Weighted clusters for the spin-1/2 Heisenberg model on the square-kagome lattice, J = (0.3, 1)

Spins 1/2 sit on the infinite square-kagome lattice (corner-sharing triangles around squares and octagons). Its 2D cell has six sites (A1, A2, B1 to B4), and B2(0,1) is B2 shifted by (0,1) cells. Each cell's twelve bonds form two symmetry classes:
class 1, J₁ = 0.3: A1–B1, A1–B2(0,1), A1–B3, A1–B4(0,1), A2–B1(−1,0), A2–B2(−1,0), A2–B3, A2–B4 (making a connected net)
class 2, J₂ = 1: B1–B2, B1–B3, B2–B4, B3–B4 (making squares)
H = Σ J Sᵢ·Sⱼ counts each bond once, with ħ = 1. Bound the ground-state energy per site, e.

Bounds are rounded outwards (lower ones down, upper ones up). Gaps and percentages come from the printed numbers.

Let c₁, c₂ be the means of ⟨S·S⟩ over each class. Then e = 0.4 c₁ + (2/3)c₂. Adding angular momenta shows 2c₂ ≥ −1 on a two-arm star (B1, B2, B3) and 2c₁ + c₂ ≥ −3/4 on a triangle (A1, B1, B3). Multiplying by 7/30 and 0.2 and summing gives e ≥ −0.3834.

Any state bounds e from above. These repeat a unit along the given cell vectors, perhaps with commuting or disjoint gates on top, so that interval arithmetic can evaluate them on the infinite lattice.
optimized unit | repeated by | e ≤
six unentangled spins | (1,0) (0,1) | −0.1741
six spins with 12 commuting gates exp(−iθSᶻSᶻ), one a bond, in local axes | (1,0) (0,1) | −0.2766
one 12-site cluster | (1,1) (1,−1) | −0.3383
one 12-site cluster joined by three 4-site gates | (1,1) (1,−1) | −0.3393

For Anderson's cluster bound, spread one cell's total couplings, 2.4 for c₁ and 4 for c₂, over the matching terms in a cluster, to make an operator W. Averaged over its symmetry copies, ⟨W⟩ = 6e in the ground state, so e ≥ λ/6 for its lowest eigenvalue λ. The weights can be tuned, and other terms added with weights that cancel over equivalent places, since neither changes that average. These are six of 50 clusters tried with tuned weights, each the best trade-off of bound and simplicity in its size range, except IV, picked as a weaker contrast:
I, B1 with its four neighbours: B1, B2, B3, A1, A2(1,0)
II, a class-2 square with its four neighbours: B1, B2, B4, B3, A1, A2, A1(0,−1), A2(1,0)
III, B1 with its four neighbours and five further sites: B1, B2, B3, B4, A1, A2(1,0), A2, A1(0,−1), B4(1,0), B4(0,1)
IV, A1 with its four neighbours and six further sites: A1, B1, B3, B2(0,1), B4(0,1), B2, B4, B1(0,1), B3(0,1), A1(0,1), A1(0,−1)
V, A1 with its four neighbours and eight further sites: A1, B1, B3, B2(0,1), B4(0,1), B2, B4, B1(0,1), B3(0,1), A2, A2(1,0), A2(0,1), A2(1,1)
VI, A1 with its four neighbours and ten further sites: A1, B1, B3, B2(0,1), B4(0,1), B2, B4, B1(0,1), B3(0,1), A1(0,1), A1(0,−1), A2, A2(1,0), A2(0,1), A2(1,1)

The table has certified lower bounds on e, with the number of free weights in brackets. The gap is from a row's best bound to the best trial state's energy, relative to that energy's magnitude, 0.3393.
cluster | sites | bonds by class | equal weights | tuned weights | added pair terms | added four-site terms | gap | seconds
I | 5 | 4+2 | −0.3740 | −0.3440 (1) | none free | none free | 1.4% | <0.1
II | 8 | 8+4 | −0.3419 | none free | none free | none free | 0.77% | 0.1
III | 10 | 10+4 | −0.3959 | −0.3419 (5) | −0.3419 (11) | −0.3419 (87) | 0.77% | 0.6
IV | 11 | 8+8 | −0.3519 | −0.3487 (3) | −0.3487 (4) | −0.3419 (13) | 0.77% | 0.4
V | 13 | 12+8 | −0.3436 | −0.3420 (4) | −0.3419 (6) | not run | 0.77% | 0.7
VI | 15 | 16+8 | −0.3412 | −0.3412 (5) | −0.3405 (10) | not run | 0.35% | 12

Number the sites of II from 1 to 8. Equal weights put 0.3 for c₁ on 1–5, 1–8, 2–7, 2–8, 3–6, 3–7, 4–5, 4–6; 1 for c₂ on 1–2, 1–4, 2–3, 3–4. For total Sᶻ = 0, 1, 2, 3, 4, W's lowest levels are −2.0514, −2.0342, −2.0141, −0.7000, 1.6000. Interval Cholesky factorization proves W ≥ −2.0514, so e ≥ −0.3419.

The best lower bound is the table's entry for VI with added pair terms, whose certificate isn't printed. So −0.3405 ≤ e ≤ −0.3393. Diagonalizing 18 sites with periods (1,1) (1,−2) gives an uncertified −0.3390, which the upper bound rules out for the infinite lattice.

Retuning cluster III, without added terms, at other values of J₁ gives these bounds, beside its uncertified means:
J₁ | e ≥ | c₁ | c₂
−0.3 | −0.3398 | 0.03 | −0.49
−0.1 | −0.3342 | 0.01 | −0.50
0.1 | −0.3343 | −0.01 | −0.50
0.5 | −0.3585 | −0.08 | −0.46
0.7 | −0.3840 | −0.11 | −0.42
1.1 | −0.5251 | −0.30 | −0.13
Used as a trial state at another J₁, the original ground state has energy e + ((4/3)c₁)(J₁ − 0.3), which can't be below that row's bound. Since e ≤ −0.3393, J₁ = 0.5 gives c₁ ≥ (−0.3585 + 0.3393)/(4/15) ≥ −0.072 and J₁ = 0.1 gives c₁ ≤ (−0.3343 + 0.3393)/(−4/15) ≤ −0.018.